Which solvable potential comes closest to a two-Gaussian nucleon–nucleon potential?

In the continuum in three dimensions, H = −41.5∇² + V(r), in MeV and fm, with V(r) = 200e^(−1.5r²) − 240e^(−0.6r²). With n radial nodes, bound the level (n = 0, ℓ = 0) by pointwise comparison with solvable potentials. Errors, in brackets, are relative to the binding energy.

Bounds are rounded outwards (lower ones down, upper ones up). Errors and the gap come from the printed numbers.

Let U be V plus the centrifugal term. If U − W ≥ c everywhere, min–max puts each level above c plus W's level, and U − W ≤ c puts it below. Each c is proved in interval arithmetic, for rounded parameters. Only some of the forms tried are listed. On each side the last is the best, leaving aside any that barely improves on a simpler one. Errors are measured from the middle of the node count's interval.

For n = 0, ℓ = 0, U = 200e^(−1.5r²) − 240e^(−0.6r²), and a validated node count gives −18.79 < E < −18.78.
- The Pöschl–Teller form, W = 41.5[α²s(s − 1)/sinh²(αr) − α²b(b + 1) sech²(αr)], has the level 41.5[−α²(b − s − 2n)²] if b > s + 2n. With α = 0.65, s = 1 and b = 2.33: W = −136.042612875 sech²(0.65r) and U − W ≥ −0.05, tightest at r ≈ 1.2 and ∞. Adding 41.5[−(0.65·1.33)²] ≈ −31.02 gives E ≥ −31.1 (66%).
- Pöschl–Teller, with α = 0.64, s = 1.42 and b = 2.87: W = 10.13784576/sinh²(0.64r) − 188.79952896 sech²(0.64r) and U − W ≤ 25.35, tightest at r ≈ 0.72 and 2.0. Adding 41.5[−(0.64·1.45)²] ≈ −35.74 gives E ≤ −10.3 (45%).
The gap is 111%. This is how far the two best curves lie from U:
r | 0.43 | 0.88 | 1.5 | 2.5 | 4
probability inside r | 2% | 15% | 49% | 85% | 98%
Pöschl–Teller, below | 62.8 | 11.5 | 4.0 | 14.0 | 3.0
Pöschl–Teller, above | 43.9 | 2.7 | 4.7 | 4.4 | 21.2